Bazley against Temple for (p̄, K⁻, ¹⁶O)

With rounded mass ratios and Coulomb forces alone, (p̄, K⁻, ¹⁶O) has masses 15/8, 1 and 30 and charges −1, −1 and 8. In the 3D continuum (ħ = 1),
H = 4p₁²/15 + p₂²/2 + p₃²/60 + 1/r₁₂ − 8/r₁₃ − 8/r₂₃.
E is the bottom of the spectrum at zero total momentum.

Final and intermediate bounds are rounded outwards (lower ones down, upper ones up), with the masses around a fixed centre rounded up. Gaps come from the printed bounds.

1. Bazley's projection. Since p₃² = (p₁ + p₂)² = p₁²/2 − p₂² + 2((1/2)p₁ + p₂)², the kinetic energy is at least that of masses 1.82 and 1.04 around a fixed centre. Without 1/r₁₂ the ground state is exp(−14.56r₁₃ − 8.32r₂₃), at −58.24 − 33.28 = −91.52, and the next level is 24.96 higher. That alone gives E ≥ −91.52. The bare ground state has ⟨r₁₂⟩ = 3/29.12 + 3/16.64 − (3·14.56² + 7·14.56·8.32 + 3·8.32²)/(2·22.88³) ≤ 0.2127, so by Cauchy–Schwarz 1/r₁₂ is at least 1/0.2127 times its projector. That lifts this one state and leaves the next level where it is.
E ≥ −91.52 + min(1/0.2127, 24.96) ≥ −86.819. It also shows that H's second level is at least −66.56.

2. Unscreened exponents. For ψ = exp(−14.1r₁₃ − 7.74r₂₃),
Hψ/ψ = −87.28176 − 0.01/r₁₃ − 0.002/r₂₃ + 1/r₁₂ − 3.6378·cos θ, with θ the angle at 3.
1/r₁₃ has mean and standard deviation 14.1, and 1/r₂₃ has 7.74; cos θ has mean 0 and variance 1/3. These are independent. Particle 2's cloud has the potential 1/r − (7.74 + 1/r)e^(−15.48r), and ⟨1/r₁₂²⟩ = ∫k dk/((1 + k²/795.24)(1 + k²/239.6304))².
⟨1/r₁₂⟩ = 14.1·7.74·(14.1² + 3·14.1·7.74 + 7.74²)/21.84³ ≈ 6.140283
⟨1/r₁₂²⟩ = 2·109.134²·258.7176/138.9024² − 8·109.134⁴·ln(14.1/7.74)/138.9024³ ≈ 65.44269, so Var(1/r₁₂) ≈ 27.740
⟨1/(r₁₂r₁₃)⟩ = 14.1²·7.74·29.58/21.84² ≈ 95.42718, so their covariance is about 8.8492
⟨1/(r₁₂r₂₃)⟩ = 7.74²·14.1·35.94/21.84² ≈ 63.64640, so their covariance is about 16.121
⟨cos θ/r₁₂⟩ = 109.134²/21.84³ ≈ 1.1433
H's mean is −87.28176 − 0.01·14.1 − 0.002·7.74 + 6.140283, between −81.298 and −81.297, so E ≤ −81.297. Its variance, about (0.01·14.1)² + (0.002·7.74)² + 3.6378²/3 + 27.740 − 0.02·8.8492 − 0.004·16.121 − 7.2756·1.1433, is at most 23.62.
Temple's inequality, mean − variance/(second level − mean), gives E ≥ −81.298 − 23.62/(81.297 − 66.56) ≥ −82.901.

3. Screened exponents. For ψ = exp(−14r₁₃ − 7.2r₂₃),
Hψ/ψ = −30869/375 − 1/(15r₁₃) − 0.56/r₂₃ + 1/r₁₂ − 3.36·cos θ.
1/r₁₃ has mean and standard deviation 14, and 1/r₂₃ has 7.2.
⟨1/r₁₂⟩ = 14·7.2·(14² + 3·14·7.2 + 7.2²)/21.2³ ≈ 5.82110
⟨1/r₁₂²⟩ = 2·100.8²·247.84/144.16² − 8·100.8⁴·ln(14/7.2)/144.16³ ≈ 59.0268, so Var(1/r₁₂) ≈ 25.142
⟨1/(r₁₂r₁₃)⟩ = 14²·7.2·28.4/21.2² ≈ 89.1734, so their covariance is about 7.6780
⟨1/(r₁₂r₂₃)⟩ = 7.2²·14·35.2/21.2² ≈ 56.8413, so their covariance is about 14.929
⟨cos θ/r₁₂⟩ = 100.8²/21.2³ ≈ 1.0664
H's mean is −30869/375 − (1/15)·14 − 0.56·7.2 + 5.82110, between −81.462 and −81.461, so E ≤ −81.461. Its variance, about ((1/15)·14)² + (0.56·7.2)² + 3.36²/3 + 25.142 − (2/15)·7.6780 − 1.12·14.929 − 6.72·1.0664, is at most 21.13.
Temple's inequality gives E ≥ −81.462 − 21.13/(81.461 − 66.56) ≥ −82.881.

4. Retuned exponents, aimed at Temple's bound. For ψ = exp(−14.05r₁₃ − 7.5r₂₃),
Hψ/ψ = −2039837/24000 − 23/(600r₁₃) − 0.25/r₂₃ + 1/r₁₂ − 3.5125·cos θ.
1/r₁₃ has mean and standard deviation 14.05, and 1/r₂₃ has 7.5.
⟨1/r₁₂⟩ = 14.05·7.5·(14.05² + 3·14.05·7.5 + 7.5²)/21.55³ ≈ 5.999307
⟨1/r₁₂²⟩ = 2·105.375²·253.6525/141.1525² − 8·105.375⁴·ln(14.05/7.5)/141.1525³ ≈ 62.56605, so Var(1/r₁₂) ≈ 26.574
⟨1/(r₁₂r₁₃)⟩ = 14.05²·7.5·29.05/21.55² ≈ 92.61162, so their covariance is about 8.3214
⟨1/(r₁₂r₂₃)⟩ = 7.5²·14.05·35.6/21.55² ≈ 60.58349, so their covariance is about 15.589
⟨cos θ/r₁₂⟩ = 105.375²/21.55³ ≈ 1.1095
H's mean is −2039837/24000 − (23/600)·14.05 − 0.25·7.5 + 5.999307, between −81.408 and −81.407, so E ≤ −81.407. Its variance, about ((23/600)·14.05)² + (0.25·7.5)² + 3.5125²/3 + 26.574 − (23/300)·8.3214 − 0.5·15.589 − 7.025·1.1095, is at most 18.27.
Temple's inequality gives E ≥ −81.408 − 18.27/(81.407 − 66.56) ≥ −82.639.

Result: −82.639 ≤ E ≤ −81.461. Relative to the trial state's total binding, 81.461, the gaps are 12.3% (no repulsion), 6.6% (Bazley), 1.8% (Temple, unscreened exponents), 1.7% (Temple, screened exponents) and 1.4% (Temple, retuned exponents). A large basis gives −81.503 (uncertified), 1.136 above the lower bound and 0.042 below the upper. By Eckart's inequality, the ground state's weight in exp(−14r₁₃ − 7.2r₂₃) is at least (81.461 − 66.56)/(82.639 − 66.56) ≥ 0.926.